Contact wells on a ring

(a) A particle on a ring of length 3 has H = −d²/dx² − Σgᵢδ(x − xᵢ) (ħ²/2m = 1), with g = (1/2, 3/2) at the points 0, 2. Enclose the lowest energy E₀.
(b) As in (a), with g = (3/2, 3/2).
(c) As in (a), with g = (3, 3/2).

Bounds are rounded outwards (lower ones down, upper ones up). Gaps and percentages come from the rounded numbers as printed.

(a) At fixed values v on the wells, the least ∫(ψ′² + κ²ψ²) is κv·Mv. A stretch of length L adds coth κL to M's diagonal at both ends and −1/sinh κL between them. So E₀ ≥ −κ² exactly when κM − diag g ≥ 0, and as no off-diagonal entry is positive it is enough that κ(Mv)ᵢ ≥ gᵢvᵢ for one positive v. Rational e^κ makes M rational.

κ = ln(7/2) gives (coth, 1/sinh) = (53/45, 28/45) for L = 1 and (2417/2385, 392/2385) for L = 2. With v = (1, 1),
  (670/477) ln(7/2) ≥ 1/2, as (Mv)₁ = 1742/795 − 1876/2385 = 670/477
  (670/477) ln(7/2) ≥ 3/2, as (Mv)₂ = −1876/2385 + 1742/795 = 670/477
so E₀ ≥ −ln²(7/2) > −1.570.

κ = ln(8/3) gives (coth, 1/sinh) = (73/55, 48/55) for L = 1 and (4177/4015, 1152/4015) for L = 2. With v = (2, 3),
  (5044/4015) ln(8/3) ≥ 1, as (Mv)₁ = 19012/4015 − 13968/4015 = 5044/4015
  (1746/365) ln(8/3) ≥ 9/2, as (Mv)₂ = −9312/4015 + 28518/4015 = 1746/365
so E₀ ≥ −ln²(8/3) > −0.963.

κ = ln(5/2) gives (coth, 1/sinh) = (29/21, 20/21) for L = 1 and (641/609, 200/609) for L = 2. Then v = (1, 2) has Mv = (−26/203, 104/29), and κv·Mv = (−26/203 + 208/29) ln(5/2) < 1/2 + 6 = Σgv². So E₀ ≤ −ln²(5/2) < −0.839.

So −0.963 ≤ E₀ ≤ −0.839, a gap of 14% of |E₀|. Numerically (uncertified) E₀ ≈ −0.8837. On the same scale the lower bounds −1.570 and −0.963 miss it by 78% and 9.0%, and the upper by 5.1%.

(b) κ = ln(10/3) gives (coth, 1/sinh) = (109/91, 60/91) for L = 1 and (10081/9919, 1800/9919) for L = 2. With v = (1, 1),
  (1946/1417) ln(10/3) ≥ 3/2, as (Mv)₁ = 21962/9919 − 8340/9919 = 1946/1417
  (1946/1417) ln(10/3) ≥ 3/2, as (Mv)₂ = −8340/9919 + 21962/9919 = 1946/1417
so E₀ ≥ −ln²(10/3) > −1.450.

κ = ln 3 gives (coth, 1/sinh) = (5/4, 3/4) for L = 1 and (41/40, 9/40) for L = 2. Then v = (1, 1) has Mv = (13/10, 13/10), and κv·Mv = (13/10 + 13/10) ln 3 < 3/2 + 3/2 = Σgv². So E₀ ≤ −ln²3 < −1.206.

So −1.450 ≤ E₀ ≤ −1.206, a gap of 19% of |E₀|. Numerically (uncertified) E₀ ≈ −1.2826. On the same scale the lower bound misses it by 13%, and the upper by 6.0%.

(c) κ = ln 7 gives (coth, 1/sinh) = (25/24, 7/24) for L = 1 and (1201/1200, 49/1200) for L = 2. With v = (1, 1),
  (171/100) ln 7 ≥ 3, as (Mv)₁ = 817/400 − 133/400 = 171/100
  (171/100) ln 7 ≥ 3/2, as (Mv)₂ = −133/400 + 817/400 = 171/100
so E₀ ≥ −ln²7 > −3.787.

κ = ln 5 gives (coth, 1/sinh) = (13/12, 5/12) for L = 1 and (313/312, 25/312) for L = 2. With v = (9, 4),
  (403/24) ln 5 ≥ 27, as (Mv)₁ = 1953/104 − 155/78 = 403/24
  (31/8) ln 5 ≥ 6, as (Mv)₂ = −465/104 + 217/26 = 31/8
so E₀ ≥ −ln²5 > −2.591.

κ = ln(9/2) gives (coth, 1/sinh) = (85/77, 36/77) for L = 1 and (6577/6545, 648/6545) for L = 2. Then v = (2, 1) has Mv = (23896/6545, 6386/6545), and κv·Mv = (47792/6545 + 6386/6545) ln(9/2) < 12 + 3/2 = Σgv². So E₀ ≤ −ln²(9/2) < −2.262.

So −2.591 ≤ E₀ ≤ −2.262, a gap of 13% of |E₀|. Numerically (uncertified) E₀ ≈ −2.5725. On the same scale the lower bounds −3.787 and −2.591 miss it by 47% and 0.72%, and the upper by 12%.